A two-dimensional positive trion: a lower bound from the local energy, built term by term

Particles 1, 2 and 3 move in the xy plane with masses 10, 10 and 1 and charges 1, 1 and −1, and their centre of mass is at rest. The distances of 1 and 2 from 3 are a and b, and from each other u. Throughout, ∇² stands for Σ∇ᵢ²/mᵢ and ∇f·∇g for Σ∇ᵢf·∇ᵢg/mᵢ, summed over the moving particles. E is the ground-state energy. In units with ħ = 1, in which the Coulomb energy of unit charges at unit distance is 1,
  H = −∇²/2 + V, with V = −1/a − 1/b + 1/u.
A large variational calculation gives E ≈ −2.20996 (computed), and the continuum starts at −20/11. The task is to prove a lower bound without a basis set.

The configurations are |a − b| ≤ u ≤ a + b. The cosines of the triangle's angles at 1, 2 and 3 are c₁ = (a² + u² − b²)/(2au), c₂ = (b² + u² − a²)/(2bu) and c = (a² + b² − u²)/(2ab). The lowest state is unique and has no nodes, so it is a function of a, b and u that is symmetric in a and b. With Δ = ∇²,
  |∇a|² = 11/10, |∇b|² = 11/10, |∇u|² = 1/5, ∇a·∇b = c, ∇a·∇u = c₁/10, ∇b·∇u = c₂/10, Δa = 11/(10a), Δb = 11/(10b), Δu = 1/(5u).

The local energy of φ = exp(−S) is
  W = Hφ/φ = V + ΔS/2 − |∇S|²/2.
For any state ψ of this form, integration by parts gives ⟨ψ|H − W|ψ⟩ = ∫|∇ψ − ψ∇φ/φ|²/2 ≥ 0, so E ≥ inf W (Barta's inequality). Here S must be finite inside the region. It may have cusps, but no kink across a surface, which would add a delta function to W. W is concave in the coefficients of S, so optimizing them is a convex problem with one constraint for each configuration, and only a few constraints are active. Adding a multiple of f to S changes W at the rate Δf/2 − ∇S·∇f. It can raise the best bound by at most its coefficient times the sum of these rates, weighted by the active constraints' Lagrange multipliers. Limits are for ε → 0⁺. Where W diverges, the constraint is that its leading coefficient is not negative, and the rates are those of that coefficient. The rates use the printed coefficients. Multipliers and optimized values are only computed. The multipliers add up to 1, apart from those where W diverges, and negligible ones are left out. “Proved” means that W ≥ the bound, with its denominators cleared, was verified rigorously for all configurations by Bernstein subdivision. Proved bounds are rounded down, and the gaps and their percentages come from the bounds and E as printed.

Start with S = α(a + b) + βu, for which
  W = (11α − 20)/(20a) + (11α − 20)/(20b) + (β + 10)/(10u) − 11α²/10 − β²/10 − α²c − αβc₁/10 − αβc₂/10.
With β = 0 and α = 1.82, E ≥ −7 is proved, which leaves a gap of 4.8 to the computed E.
At the optimum, the active constraints are:
  (1) a = 1/ε + 1, b = 1, u = 1/ε (particle 1 far away, in line on the same side of 3): W → −2.1α² − 0.1β² + 0.55α − 1, multiplier 1
  (2) a = 1 + ε, b = ε, u = 1 (particle 2 at 3, in line on the same side of 3): εW → 0.55α − 1, multiplier 13
Constraint (1) lies on a = 1/ε + b, u = 1/ε, where
  W → (11α − 20)/(20b) − 21α²/10 − β²/10.

Each new term comes from a scan of simple ones, with constants sized from the variational wave function. Every candidate in turn is added, with all the coefficients roughly optimized, and one is picked by how much of the gap it closes, with a penalty for a long Δf. The other candidates shown are sampled afterwards, favouring those that gain, but leaving out any that beat it or nearly tie. Pairs of the candidates shown are tried too, though some may be skipped. A pair is kept only if it looks clearly better than those tried that include the term picked and have no tiny coefficient. The search also tries dropping a term that it added earlier, or changing any constant in it. These tries are reported only when they are adopted.

Round 1. About 130 candidates are tried for a term γf, including these:
  f = a²/(1 + a + b + u) + b²/(1 + a + b + u).
  f = ln(1 + (a − u)²) + ln(1 + (b − u)²).
  f = au/(a + u) + bu/(b + u).
  f = ab/(a + b), Δf = (11a⁴ + 9a³b + 9ab³ − 20abu² + 11b⁴)/(10ab(a + b)³).
  f = ln(1 + a² + b² + u²), Δf = 6(8 + a² + b² + 10u²)/(5(1 + a² + b² + u²)²).
  f = b²/(0.5 + a + u) + a²/(0.5 + b + u).
  f = u²/(5 + a + b)², Δf = 4/(5(5 + a + b)²) − 11u²/(5a(5 + a + b)³) − 11u²/(5b(5 + a + b)³) − 4u(c₁ + c₂)/(5(5 + a + b)³) + 6u²(11 + 10c)/(5(5 + a + b)⁴).
The rates are left out, because not all their weighted sums are reliable.
With all the coefficients optimized again:
  f | best γ | bound
  a²/(1 + a + b + u) + b²/(1 + a + b + u) | −2.3 | −3.6
  ln(1 + (a − u)²) + ln(1 + (b − u)²) | no gain (meaning under about 1% of what is left to gain)
  au/(a + u) + bu/(b + u) | 0.52 | −5.7
  ab/(a + b) | 0.40 | −5.5
  ln(1 + a² + b² + u²) | no gain
  b²/(0.5 + a + u) + a²/(0.5 + b + u) | −0.88 | −4.0
  u²/(5 + a + b)² | no gain
Keep a²/(1 + a + b + u) + b²/(1 + a + b + u), so that S = α(a + b) + βu + γ(a²/(1 + a + b + u) + b²/(1 + a + b + u)).
With γ = −2.3, β = 1 and α = 1.87, E ≥ −3.62 is proved, which leaves a gap of 1.4.
At the optimum, the active constraints are:
  (1) a = 0.42, b = 0.074, u = 0.346 (in line on the same side of 3): multiplier 0.58
  (2) a = 1/ε² + 1/ε, b = 1/ε, u = 1/ε² (both far away, in line on the same side of 3): W → −2.1α² − 1.05αγ − 0.1β² − 0.05βγ − 0.1375γ², multiplier 0.29
  (3) a = 1/ε² + 0.5/ε, b = 0.5/ε, u = 1/ε² + 1/ε (both far away, in line on opposite sides of 3): W → −α²/10 − αβ/5 − β²/10 − 21γ²/40, multiplier 0.13

Round 2. About 130 candidates are tried for a term δf, including these:
  f = ab/(a + b).
  f = abu/(2 + a + b + u)³.
  f = au/(2 + a + u)² + bu/(2 + b + u)².
  f = au/(5 + a + u)² + bu/(5 + b + u)².
  f = (a − u)²/(0.5 + a + u) + (b − u)²/(0.5 + b + u).
  f = (b − u)³/(0.2 + a)² + (a − u)³/(0.2 + b)².
With all the coefficients optimized again:
  f | rates at (1), (2), (3) | weighted sum | best δ | bound
  ab/(a + b) | 2.15, −2.68, −2.70 | 0.12 | no gain
  abu/(2 + a + b + u)³ | 0.025, 0, 0 | 0.015 | 25 | −3.41
  au/(2 + a + u)² + bu/(2 + b + u)² | 0.12, 0, 0 | 0.070 | 1.4 | −3.54
  au/(5 + a + u)² + bu/(5 + b + u)² | 0.030, 0, 0 | 0.017 | 6.9 | −3.50
  (a − u)²/(0.5 + a + u) + (b − u)²/(0.5 + b + u) | −0.16, 7.9, 7.5 | 3.2 | 0.41 | −2.94
  (b − u)³/(0.2 + a)² + (a − u)³/(0.2 + b)² | −1.9, −16, 0.57 | −5.7 | −0.19 | −3.14
Keep (a − u)²/(0.5 + a + u) + (b − u)²/(0.5 + b + u), so that S = α(a + b) + βu + γ(a²/(1 + a + b + u) + b²/(1 + a + b + u)) + δ((a − u)²/(0.5 + a + u) + (b − u)²/(0.5 + b + u)).
With δ = 0.4, γ = −3, β = 0.4 and α = 2.27, E ≥ −2.96 is proved, which leaves a gap of 0.75.
At the optimum, the active constraints are:
  (1) a = 0.527, b = 0.165, u = 0.472 (62° apart as seen from 3): multiplier 0.93
  (2) a = 1/ε² + 1/ε, b = 1/ε², u = 1/ε (both far away, in line on the same side of 3): W → −2.1α² − 2.1αγ − 4.2αδ − 0.1β² + 0.1βγ + 1.2βδ − 0.55γ² − 2.7γδ − 5.7δ², multiplier 0.07
  (3) a = 1/ε + ε, b = ε, u = 1/ε (particle 2 at 3, particle 1 far away, in line on the same side of 3): εW → 0.55α − 0.1375γ − 1.65δ − 1, multiplier 0.77

Round 3. About 130 candidates are tried for a term ηf, including these:
  f = u²/(0.3 + u), Δf = 4/(5(0.3 + u)) − u/(0.3 + u)² + 2u²/(5(0.3 + u)³).
  f = (a − b)²/(2 + a + b), Δf = 11(a − b)/(5a(2 + a + b)) − 11(a − b)/(5b(2 + a + b)) + 2(11 − 10c)/(5(2 + a + b)) − 11(a − b)²/(10a(2 + a + b)²) − 11(a − b)²/(10b(2 + a + b)²) + 2(11 + 10c)(a − b)²/(5(2 + a + b)³).
  f = ab/(5 + a + b)², Δf = 11a/(10b(5 + a + b)²) + 11b/(10a(5 + a + b)²) + 2c/(5 + a + b)² − a(33 + 20c)/(5(5 + a + b)³) − b(33 + 20c)/(5(5 + a + b)³) + 6ab(11 + 10c)/(5(5 + a + b)⁴).
  f = (a − u)/(0.5 + a + u) + (b − u)/(0.5 + b + u).
  f = ln(0.3 + (a − u)²) + ln(0.3 + (b − u)²).
  f = (a − u)²/(2 + a + u) + (b − u)²/(2 + b + u).
With all the coefficients optimized again:
  f | rates at (1), (2), (3) | weighted sum | best η | bound
  u²/(0.3 + u) | 0.034, 0.1, 0 | 0.039 | 7.7 | −2.72
  (a − b)²/(2 + a + b) | −0.027, 0, −1.7 | −1.3 | −0.12 | −2.91
  ab/(5 + a + b)² | 0.014, 0, 0 | 0.013 | 10 | −2.88
  (a − u)/(0.5 + a + u) + (b − u)/(0.5 + b + u) | −0.94, 0, 0 | −0.87 | −0.047 | −2.92
  ln(0.3 + (a − u)²) + ln(0.3 + (b − u)²) | 3.6, 0, 0 | 3.3 | 0.052 | −2.83
  (a − u)²/(2 + a + u) + (b − u)²/(2 + b + u) | 0.69, −5.5, −1.7 | −1.1 | −0.25 | −2.82
Keep u²/(0.3 + u), so that S = α(a + b) + βu + γ(a²/(1 + a + b + u) + b²/(1 + a + b + u)) + δ((a − u)²/(0.5 + a + u) + (b − u)²/(0.5 + b + u)) + ηu²/(0.3 + u).
With η = 8, δ = 0.4, γ = −3.04, β = −7 and α = 2.26, E ≥ −2.74 is proved, which leaves a gap of 0.53.
At the optimum, the active constraints are:
  (1) a = 0.547, b = 0.108, u = 0.439 (in line on the same side of 3): multiplier 0.42
  (2) a = 1/ε² + 0.5/ε, b = 0.5/ε, u = 1/ε² + 1/ε (both far away, in line on opposite sides of 3): multiplier 0.26
  (3) a = 0.6, b = 0.14, u = 0.52 (49° apart as seen from 3): multiplier 0.21
  (4) a = 1/ε² + 1/ε, b = 1/ε², u = 1/ε (both far away, in line on the same side of 3): multiplier 0.11
  (5) a = 1/ε + ε, b = ε, u = 1/ε (particle 2 at 3, particle 1 far away, in line on the same side of 3): εW → 0.55α − 0.1375γ − 1.65δ − 1, multiplier 1.1

Round 4. About 120 candidates are tried for a term ζf, including these:
  f = ab/(a + b + u), Δf = (a⁴ − 2a³b + 11a³u + 20a²u² − 2ab³ − 20abu² + b⁴ + 11b³u + 20b²u² − 10u⁴)/(10abu(a + b + u)²).
  f = 1/(1 + a + b + u), Δf = −11/(10a(1 + a + b + u)²) − 11/(10b(1 + a + b + u)²) − 1/(5u(1 + a + b + u)²) + 2(12 + 10c + c₁ + c₂)/(5(1 + a + b + u)³).
  f = (b − u)³/(2 + a)² + (a − u)³/(2 + b)².
  f = u²/(a + b), Δf = 4/(5(a + b)) − 11u²/(10a(a + b)²) − 11u²/(10b(a + b)²) − 2u(c₁ + c₂)/(5(a + b)²) + 2u²(11 + 10c)/(5(a + b)³).
  f = ab/(2 + a + b + u).
  f = ab/(1 + a + b + u).
With all the coefficients optimized again:
  f | rates at (1), (2), (3), (4), (5) | weighted sum | best ζ | bound
  ab/(a + b + u) | 0.84, −1.1, 0.37, −1.2, 0.28 | 0.32 | 0.68 | −2.63
  1/(1 + a + b + u) | 0.36, 0, 0.29, 0, 0 | 0.21 | 0.21 | −2.70
  (b − u)³/(2 + a)² + (a − u)³/(2 + b)² | −0.13, 0.61, −0.15, −4.6, 1.7 | 1.4 | no gain
  u²/(a + b) | 3.5, −0.61, 2.6, 0, −0.55 | 1.3 | 0.18 | −2.60
  ab/(2 + a + b + u) | 0.49, −1.1, 0.28, −1.2, 0.28 | 0.15 | 0.12 | −2.71
  ab/(1 + a + b + u) | 0.65, −1.1, 0.34, −1.2, 0.28 | 0.23 | 0.25 | −2.69
Keep u²/(a + b), so that S = α(a + b) + βu + γ(a²/(1 + a + b + u) + b²/(1 + a + b + u)) + δ((a − u)²/(0.5 + a + u) + (b − u)²/(0.5 + b + u)) + ηu²/(0.3 + u) + ζu²/(a + b).
With ζ = 0.2, η = 9, δ = 0.2, γ = −2.44, β = −8.35 and α = 2.121, E ≥ −2.62 is proved, which leaves a gap of 0.41.
At the optimum, the active constraints are:
  (1) a = 0.646, b = 0.153, u = 0.493 (in line on the same side of 3): multiplier 0.5
  (2) a = 0.875, b = 0.073, u = 0.948 (in line on opposite sides of 3): multiplier 0.18
  (3) a = 1/ε² + 0.5/ε, b = 0.5/ε, u = 1/ε² + 1/ε (both far away, in line on opposite sides of 3): multiplier 0.17
  (4) a = 1.02/ε, b = 1.02/ε, u = 0.04/ε (both far away, 2° apart as seen from 3): multiplier 0.15

Round 5. About 110 candidates are tried for a term κf, including these:
  f = au/(a + b + u) + bu/(a + b + u), Δf = (2a³b − 2a³u + 4a²b² − 2a²bu + 2a²u² + 2ab³ − 2ab²u − 9au³ − 2b³u + 2b²u² − 9bu³ + 20u⁴)/(10abu(a + b + u)²).
  f = au/(a + u) + bu/(b + u).
  f = b/(0.5 + a + u) + a/(0.5 + b + u).
  f = au/(5 + a + u) + bu/(5 + b + u).
  f = a²/(2 + a + b + u) + b²/(2 + a + b + u).
  f = ab/(5 + a + b)².
With all the coefficients optimized again:
  f | rates at (1), (2), (3), (4) | weighted sum | best κ | bound
  au/(a + b + u) + bu/(a + b + u) | −0.589, 1.85, −0.287, −0.150 | −0.033 | −0.45 | −2.59
  au/(a + u) + bu/(b + u) | −1.09, 4.61, −1.95, −0.292 | −0.091 | −0.15 | −2.59
  b/(0.5 + a + u) + a/(0.5 + b + u) | −2.3, 2.4, 0, 0 | −0.72 | −0.10 | −2.55
  au/(5 + a + u) + bu/(5 + b + u) | −0.076, 1.1, −2.0, −0.29 | −0.22 | −0.19 | −2.58
  a²/(2 + a + b + u) + b²/(2 + a + b + u) | −0.25, 1.1, 1.9, −2.2 | 0.066 | 0.45 | −2.58
  ab/(5 + a + b)² | 0.020, 0.12, 0, 0 | 0.032 | 3.8 | −2.50
Keep ab/(5 + a + b)², so that S = α(a + b) + βu + γ(a²/(1 + a + b + u) + b²/(1 + a + b + u)) + δ((a − u)²/(0.5 + a + u) + (b − u)²/(0.5 + b + u)) + ηu²/(0.3 + u) + ζu²/(a + b) + κab/(5 + a + b)².
With κ = 4, ζ = 0.15, η = 10, δ = 0.26, γ = −2.57, β = −9.33 and α = 2.106, E ≥ −2.51 is proved, which leaves a gap of 0.30.
At the optimum, the active constraints are:
  (1) a = 0.661, b = 0.165, u = 0.496 (in line on the same side of 3): multiplier 0.46
  (2) a = 0.7495, b = 0.1175, u = 0.867 (in line on opposite sides of 3): multiplier 0.18
  (3) a = 29.47, b = 0.47, u = 29.94 (in line on opposite sides of 3): multiplier 0.18
  (4) a = 2.22, b = 0.62, u = 1.6 (in line on the same side of 3): multiplier 0.17
  (5) a = 1.002/ε, b = 1/ε, u = 0.002/ε (both far away, in line on the same side of 3): multiplier 0.01
  (6) a = 1/ε + ε, b = ε, u = 1/ε (particle 2 at 3, particle 1 far away, in line on the same side of 3): εW → 0.55α − 0.1375γ − 1.65δ − 0.55ζ − 1, multiplier 0.63

Round 6. About 60 candidates are tried for a term νf, including these:
  f = (a − b)²/(5 + a + b), Δf = 11(a − b)/(5a(5 + a + b)) − 11(a − b)/(5b(5 + a + b)) + 2(11 − 10c)/(5(5 + a + b)) − 11(a − b)²/(10a(5 + a + b)²) − 11(a − b)²/(10b(5 + a + b)²) + 2(11 + 10c)(a − b)²/(5(5 + a + b)³).
  f = ln(1 + a + b + u), Δf = 11/(10a(1 + a + b + u)) + 11/(10b(1 + a + b + u)) + 1/(5u(1 + a + b + u)) − (12 + 10c + c₁ + c₂)/(5(1 + a + b + u)²).
  f = (a − b)²/(5 + a + b)², Δf = 11(a − b)/(5a(5 + a + b)²) − 11(a − b)/(5b(5 + a + b)²) + 2(11 − 10c)/(5(5 + a + b)²) − 11(a − b)²/(5a(5 + a + b)³) − 11(a − b)²/(5b(5 + a + b)³) + 6(11 + 10c)(a − b)²/(5(5 + a + b)⁴).
  f = u²/(5 + a + b)².
  f = u²/(10 + a + b + u), Δf = 4/(5(10 + a + b + u)) − 11u²/(10a(10 + a + b + u)²) − 11u²/(10b(10 + a + b + u)²) − u(5 + 2c₁ + 2c₂)/(5(10 + a + b + u)²) + 2u²(12 + 10c + c₁ + c₂)/(5(10 + a + b + u)³).
  f = 1/(1 + a + b + u).
  f = abu/(1 + a + b + u)³.
With all the coefficients optimized again:
  f | rates at (1), (2), (3), (4), (5), (6) | weighted sum | best ν | bound
  (a − b)²/(5 + a + b) | −0.35, 0.24, 4.1, −0.093, −0.00015, −1.7 | −0.47 | −0.044 | −2.488
  ln(1 + a + b + u) | −0.89, 1.7, 0.0010, −0.78, 0, 0 | −0.24 | −0.059 | −2.491
  (a − b)²/(5 + a + b)² | −0.0565, 0.0316, 0.105, 0.0139, 0, 0 | 0.00096 | no gain
  u²/(5 + a + b)² | 0.0225, −0.0484, −0.0538, 0.0505, 0, 0 | 0.00054 | no gain
  u²/(10 + a + b + u) | 0.050, −0.054, −0.49, 0.055, −0.00015, −0.14 | −0.15 | −0.74 | −2.460
  1/(1 + a + b + u) | 0.56, −0.60, −0.000015, 0.16, 0, 0 | 0.18 | 0.17 | −2.481
  abu/(1 + a + b + u)³ | −0.023, 0.052, −0.0041, −0.031, 0, 0 | −0.0072 | −2.4 | −2.489
Keep u²/(10 + a + b + u), so that S = α(a + b) + βu + γ(a²/(1 + a + b + u) + b²/(1 + a + b + u)) + δ((a − u)²/(0.5 + a + u) + (b − u)²/(0.5 + b + u)) + ηu²/(0.3 + u) + ζu²/(a + b) + κab/(5 + a + b)² + νu²/(10 + a + b + u).
With ν = −0.8, κ = 8, ζ = 0.07, η = 9.7, δ = 0.37, γ = −2.8, β = −9 and α = 2.113, E ≥ −2.47 is proved, which leaves a gap of 0.26.
At the optimum, the active constraints are:
  (1) a = 0.747, b = 0.206, u = 0.738 (80° apart as seen from 3): multiplier 0.32
  (2) a = 0.71, b = 0.14, u = 0.85 (in line on opposite sides of 3): multiplier 0.25
  (3) a = 2.85, b = 0.85, u = 2 (in line on the same side of 3): multiplier 0.22
  (4) a = 0.365, b = 0.093, u = 0.272 (in line on the same side of 3): multiplier 0.11
  (5) a = 1.002/ε, b = 1/ε, u = 0.002/ε (both far away, in line on the same side of 3): multiplier 0.1
  (6) a = 1/ε + ε, b = ε, u = 1/ε (particle 2 at 3, particle 1 far away, in line on the same side of 3): εW → 0.55α − 0.1375γ − 1.65δ − 0.55ζ − 0.1375ν − 1, multiplier 0.093
  (7) a = 1/ε + ε, b = 1/ε, u = ε (particles 1 and 2 together, both far away): εW → β/10 − γ/20 − 3δ/5 + 1, multiplier 0.01

Round 7. About 20 candidates are tried for a term τf, including these:
  f = 1/(10 + a + b + u), Δf = −11/(10a(10 + a + b + u)²) − 11/(10b(10 + a + b + u)²) − 1/(5u(10 + a + b + u)²) + 2(12 + 10c + c₁ + c₂)/(5(10 + a + b + u)³).
  f = u²/(5 + a + b)².
  f = (a − b)²/(0.3 + u), Δf = 11(a − b)/(5a(0.3 + u)) − 11(a − b)/(5b(0.3 + u)) + 2(11 − 10c)/(5(0.3 + u)) − (a − b)²/(5u(0.3 + u)²) + 2(a − b)(c₂ − c₁)/(5(0.3 + u)²) + 2(a − b)²/(5(0.3 + u)³).
  f = a²/(10 + a + b + u) + b²/(10 + a + b + u).
With all the coefficients optimized again:
  f | best τ | bound
  1/(10 + a + b + u) | −14 | −2.432
  u²/(5 + a + b)² | 2.5 | −2.450
  (a − b)²/(0.3 + u) | no gain
  a²/(10 + a + b + u) + b²/(10 + a + b + u) | −0.68 | −2.404
Keep a²/(10 + a + b + u) + b²/(10 + a + b + u), so that S = α(a + b) + βu + γ(a²/(1 + a + b + u) + b²/(1 + a + b + u)) + δ((a − u)²/(0.5 + a + u) + (b − u)²/(0.5 + b + u)) + ηu²/(0.3 + u) + ζu²/(a + b) + κab/(5 + a + b)² + νu²/(10 + a + b + u) + τ(a²/(10 + a + b + u) + b²/(10 + a + b + u)).
With τ = −0.7, ν = −1.6, κ = 11, ζ = 0.006, η = 9, δ = 0.53, γ = −2.76, β = −8.35 and α = 2.153, E ≥ −2.408 is proved, which leaves a gap of 0.20.

In all, S = 2.153(a + b) − 8.35u − 2.76(a²/(1 + a + b + u) + b²/(1 + a + b + u)) + 0.53((a − u)²/(0.5 + a + u) + (b − u)²/(0.5 + b + u)) + 9u²/(0.3 + u) + 0.006u²/(a + b) + 11ab/(5 + a + b)² − 1.6u²/(10 + a + b + u) − 0.7(a²/(10 + a + b + u) + b²/(10 + a + b + u))
gives E ≥ −2.408. The gap is 4.1% of the first one, and 51% of the binding energy. Optimized, all the terms give −2.404, and leaving out one that was added earlier would give:
  without a²/(1 + a + b + u) + b²/(1 + a + b + u): −4.2
  without (a − u)²/(0.5 + a + u) + (b − u)²/(0.5 + b + u): −2.83
  without u²/(0.3 + u): −2.56
  without u²/(a + b): −2.405
  without ab/(5 + a + b)²: −2.58
  without u²/(10 + a + b + u): −2.50